Closed-walk bounds for the Kitaev model on the star lattice, K = (1, 1)

Spins 1/2, with their three Pauli matrices Γ, sit on the infinite star lattice (3.12²). Its 2D cell has six sites (A1 to A6), and A6(0,−1) is A6 shifted by (0,−1) cells. Each cell's nine bonds form two symmetry classes:
class 1, K₁ = 1: A1–A2, A1–A3, A2–A3, A4–A5, A4–A6, A5–A6 (making triangles)
class 2, K₂ = 1: A1–A6(0,−1), A2–A4, A3–A5(−1,0) (making dimers)
A site uses a different Γ for each of its bonds in H = Σ K ΓᵢΓⱼ. Bound the ground-state energy per site, e, without assuming a flux sector.

Bounds are rounded outwards (lower ones down, upper ones up), and any percentage after “over” down. Gaps come from the printed bounds.

Kitaev's mapping turns H into free Majorana fermions with conserved bond signs uᵢⱼ = −uⱼᵢ = ±1. For the best signs, e = −⟨|ε|⟩/2, averaged over the eigenvalues ε of Mᵢⱼ = iKuᵢⱼ. Row sums show |ε| ≤ 3. The moments μₙ = ⟨εⁿ⟩ count closed walks, and odd loops cancel against their reverses. Let w₁, w₂, w₃, w₄, w₅, w₆, w₇ be the mean product of iu around these loops, from −1 (π flux) to 1:
w₁: A1–A2–A4–A5–A3(1,0)–A1(1,0)–A6(1,−1)–A4(1,−1)–A2(1,−1)–A3(1,−1)–A5(0,−1)–A6(0,−1), one dodecagon a cell
w₂: A1–A3–A2–A4–A5–A3(1,0)–A2(1,0)–A1(1,0)–A6(1,−1)–A4(1,−1)–A2(1,−1)–A3(1,−1)–A5(0,−1)–A6(0,−1), six 14-site loops a cell
w₃: A1–A3–A2–A4–A6–A5–A3(1,0)–A1(1,0)–A6(1,−1)–A4(1,−1)–A2(1,−1)–A3(1,−1)–A5(0,−1)–A6(0,−1), six 14-site loops a cell
w₄: A1–A2–A4–A5–A3(1,0)–A2(1,0)–A1(1,0)–A6(1,−1)–A4(1,−1)–A2(1,−1)–A3(1,−1)–A5(0,−1)–A4(0,−1)–A6(0,−1), three 14-site loops a cell
w₅: A1–A3–A2–A4–A6–A5–A3(1,0)–A2(1,0)–A1(1,0)–A6(1,−1)–A4(1,−1)–A2(1,−1)–A1(1,−1)–A3(1,−1)–A5(0,−1)–A6(0,−1), six 16-site loops a cell
w₆: A1–A3–A2–A4–A6–A5–A3(1,0)–A2(1,0)–A1(1,0)–A6(1,−1)–A4(1,−1)–A2(1,−1)–A3(1,−1)–A5(0,−1)–A4(0,−1)–A6(0,−1), six 16-site loops a cell
w₇: A1–A3–A2–A4–A6–A5–A3(1,0)–A1(1,0)–A6(1,−1)–A5(1,−1)–A4(1,−1)–A2(1,−1)–A1(1,−1)–A3(1,−1)–A5(0,−1)–A6(0,−1), three 16-site loops a cell
With ΣK² = 3 at A1,
  μ₂ = 3
  μ₄ = 15
  μ₆ = 85
  μ₈ = 511
  μ₁₀ = 3183
  μ₁₂ = 20305 + 4w₁
  μ₁₄ = 131771 + 112w₁ + 28w₂ + 28w₃ + 14w₄
  μ₁₆ = 866303 + 1888w₁ + 832w₂ + 832w₃ + 416w₄ + 32w₅ + 32w₆ + 16w₇

Cauchy–Schwarz gives e ≥ −√μ₂/2 ≥ −0.8661. An even polynomial that touches t = |ε| from above at 1 and 5/2 uses more:
  1475 + 2211t² − 272t⁴ + 16t⁶ − 3430t = (t − 1)²(2t − 5)²(59 + 28t + 4t²) ≥ 0.
Averaging gives 3430⟨|ε|⟩ ≤ 5388 for any flux. So e ≥ −1347/1715 > −0.7855.

For a trial sector, take u = 1 along each bond as listed, but −1 on A1–A6(0,−1), repeated in every cell. Then w₁ = −1, w₂ = 1, w₃ = 1, w₄ = 1, w₅ = −1, w₆ = −1 and w₇ = −1, and this sector has μ₄ = 15 and μ₆ = 85. Hölder's inequality gives e ≤ −√(μ₂³/μ₄)/2 ≤ −0.6708, and polynomials under |ε| of degree 8, 12, 16, 20 and 60 give −0.7216, −0.7386, −0.7539, −0.7604 and −0.7646. An uncertified band sum is −0.7646.

Any even polynomial above |ε| on [0, 3] bounds e from below once every loop is given its worst flux. A linear program picks one of each degree, and Sturm's theorem checks it. The last two columns describe the uncertified optimum.
degree | loop types | e ≥ | relative gap to −0.7646 | touches at t | w₁, w₂, w₃, w₄
2 | 0 | −0.8661 | 13% | 1.7 | –
4 | 0 | −0.8204 | 7.3% | 1.4, 3.0 | –
6 | 0 | −0.7845 | 2.6% | 0.9, 2.4 | –
8 | 0 | −0.7778 | 1.7% | 0.8, 2.3, 3.0 | –
10 | 0 | −0.7690 | 0.58% | 0.6, 1.9, 2.6 | –
12 | 1 | −0.7672 | 0.34% | 0.6, 1.8, 2.5, 3.0 | −1
14 | 4 | −0.7656 | 0.13% | 0.5, 1.6, 2.3, 2.6 | −1, 1, 1, 1
16 | 7 | −0.7654 | 0.10% | 0.5, 1.6, 2.2, 2.6, 3.0 | −1, 1, 1, 1
18 | 8 | −0.7649 | 0.039% | 0.5, 1.4, 1.9, 2.4, 2.7 | −1, 1, 1, 1
20 | 9 | −0.7649 | 0.039% | 0.5, 1.3, 1.8, 2.4, 2.7, 3.0 | −1, 1, 1, 1

The best lower bound is the table's entry for degree 18, from a separate polynomial that isn't printed. So −0.7649 ≤ e ≤ −0.7646. At degree 20, and using that two loops' signs can fix a third's, w₂ ≤ 0.41 would force e ≥ −0.7645, so over 70% of those 14-site rings have zero flux; and w₃ ≤ 0.41 would force e ≥ −0.7645, so over 70% of those 14-site rings have zero flux. Only w₁, w₂ and w₃ were tested in this way.